Low levels of a Coulomb potential with core polarization, bounded by tangent power laws

In the continuum in three dimensions, H = −½∇² + V(r) in atomic units, with V(r) = −1/r − 0.5/(r² + 1)². A level (n,ℓ) has n radial nodes and angular momentum ℓ. Bound (0,0), (0,1), (1,0), (0,2), (1,1), (0,3), (2,0), (1,2) and (0,4), with errors relative to each level's binding energy.

Bounds are rounded outwards (lower ones down, upper ones up). Errors and gaps come from the printed numbers.

Here V′ = 1/r² + 2r/(1 + r²)³ is positive, and V″ = −2/r³ + 2/(1 + r²)³ − 12r²/(1 + r²)⁴. If V is a convex function of h(r), each tangent c + a h lies below V and bounds every level from below, by min–max. Concavity gives upper bounds. Any contact radius t is valid. The tables round the best t, and give the tangent's a and c, the level in the potential a h, and the bound that results. Errors are measured from the middle of the node count's intervals, in the last table.

For h = r², rV″ − V′ = −3/r² − 12r³/(1 + r²)⁴ is negative, so V is concave in h. Then a = 0.5/t³ + 1/(1 + t²)³ and c = −1.5/t − 0.5/(1 + t²)² − t²/(1 + t²)³. The oscillator gives E ≤ c + M√(0.5a), with M = 4n + 2ℓ + 3. This is best where t³V′ = t + 2t⁴/(1 + t²)³ equals 0.25M².
level | M | t | a | c | level of a h | upper | error
(0,0) | 3 | 1.99 | 0.07164 | −0.8065 | 0.5678 | −0.238 | 62%
(0,1) | 5 | 6.2 | 0.002114 | −0.2429 | 0.1626 | −0.080 | 39%
(1,0) | 7 | 12.2 | 0.0002757 | −0.1230 | 0.0822 | −0.040 | 71%
(0,2) | 7 | 12.2 | 0.00027565 | −0.12302 | 0.08218 | −0.0408 | 27%
(1,1) | 9 | 20 | 0.00006252 | −0.07501 | 0.05032 | −0.0246 | 57%
(0,3) | 9 | 20 | 0.00006252 | −0.07501 | 0.05032 | −0.0246 | 21%
(2,0) | 11 | 30 | 0.00001852 | −0.05000 | 0.03347 | −0.0165 | 72%
(1,2) | 11 | 30 | 0.00001852 | −0.05000 | 0.03347 | −0.0165 | 47%
(0,4) | 11 | 30 | 0.00001852 | −0.05000 | 0.03347 | −0.0165 | 18%

For h = −1/r^(3/2), rV″ + 5V′/2 = 0.5/r² + 7r/(1 + r²)³ − 12r³/(1 + r²)⁴ is positive, so V is convex in h. Then a = 2√t (1 + 2t³/(1 + t²)³)/3 and c = (−2/t − 3/(1 + t²)² + 8t²/(1 + t²)³)/6. By scaling, E ≥ c + 0.5ε(2a)⁴, where ε is a node-count bound for −∇² − 1/r^(3/2).
level | ε | t | a | c | level of a h | lower | error
(0,0) | −0.29863 | 0.6 | 0.60508 | −0.6351 | −0.3202 | −0.956 | 54%
(0,1) | −0.0026538 | 3.3 | 1.263 | −0.0959 | −0.0540 | −0.150 | 15%
(1,0) | −0.011156 | 1.84 | 1.038 | −0.1536 | −0.1036 | −0.258 | 89%
(0,2) | −0.00019705 | 8.1 | 1.9042 | −0.04097 | −0.02073 | −0.0617 | 11%
(1,1) | −0.00043492 | 6.2 | 1.6729 | −0.05325 | −0.02725 | −0.0805 | 41%
(0,3) | −0.000032362 | 14.8 | 2.5663 | −0.02251 | −0.01123 | −0.0338 | 8.1%
(2,0) | −0.0014003 | 4.1 | 1.3828 | −0.07891 | −0.04096 | −0.1199 | 104%
(1,2) | −0.000055882 | 12.3 | 2.3406 | −0.02706 | −0.01342 | −0.0405 | 29%
(0,4) | −0.0000080925 | 24 | 3.266 | −0.01389 | −0.00737 | −0.0213 | 6.5%

For h = −1/√r, rV″ + 3V′/2 = −0.5/r² + 5r/(1 + r²)³ − 12r³/(1 + r²)⁴ is negative, so V is concave in h. Then a = 2/√t + 4t^(5/2)/(1 + t²)³ and c = 1/t − 0.5/(1 + t²)² + 4t²/(1 + t²)³. By scaling, E ≤ c + 0.5ε(2a)^(4/3), where ε is a node-count bound for −∇² − 1/√r.
level | ε | t | a | c | level of a h | upper | error
(0,0) | −0.43804 | 1 | 2.5000 | 1.3750 | −1.8726 | −0.497 | 20%
(0,1) | −0.28661 | 4.4 | 0.9727 | 0.2352 | −0.3480 | −0.112 | 14%
(1,0) | −0.2632 | 5.7 | 0.8460 | 0.1785 | −0.2653 | −0.086 | 37%
(0,2) | −0.2215 | 9.7 | 0.64352 | 0.10348 | −0.15505 | −0.0515 | 7.7%
(1,1) | −0.2098 | 11.4 | 0.59313 | 0.08792 | −0.13173 | −0.0438 | 23%
(0,3) | −0.184 | 16.9 | 0.4867 | 0.05921 | −0.08875 | −0.0295 | 5.7%
(2,0) | −0.19755 | 13.7 | 0.54076 | 0.07309 | −0.10965 | −0.0365 | 38%
(1,2) | −0.17681 | 19.1 | 0.45776 | 0.05238 | −0.07859 | −0.0262 | 16%
(0,4) | −0.15917 | 26 | 0.3922767 | 0.038469 | −0.057587 | −0.01911 | 4.5%

A validated node count gives the true levels. They are shown with the gap between the best bounds above, the uncertified mean radius, and the local power 1 + rV″/V′ there:
level | E between | envelope gap | ⟨r⟩ | power
(0,0) | −0.6221 and −0.6220 | 74% | 1.29 | −1.14
(0,1) | −0.1306 and −0.1305 | 29% | 4.74 | −1.04
(1,0) | −0.1363 and −0.1362 | 126% | 5.54 | −1.03
(0,2) | −0.05579 and −0.05578 | 18% | 10.4 | −1.01
(1,1) | −0.05713 and −0.05712 | 64% | 12.1 | −1.00
(0,3) | −0.031268 and −0.031267 | 14% | 18.0 | −1.00
(2,0) | −0.05868 and −0.05867 | 142% | 12.8 | −1.00
(1,2) | −0.031354 and −0.031353 | 46% | 20.9 | −1.00
(0,4) | −0.020003 and −0.020002 | 11% | 27.5 | −1.00

Of the eight steps between these levels in order of energy, the envelopes prove (0,0) < (1,0), (0,2) < (1,2) and (0,3) < (0,4). Concavity in r² itself (Baumgartner–Grosse–Martin) puts (1,0) below (0,2), (1,1) below (0,3), (2,0) below (1,2) and (1,2) below (0,4), in fact by 0.080, 0.026, 0.027 and 0.011.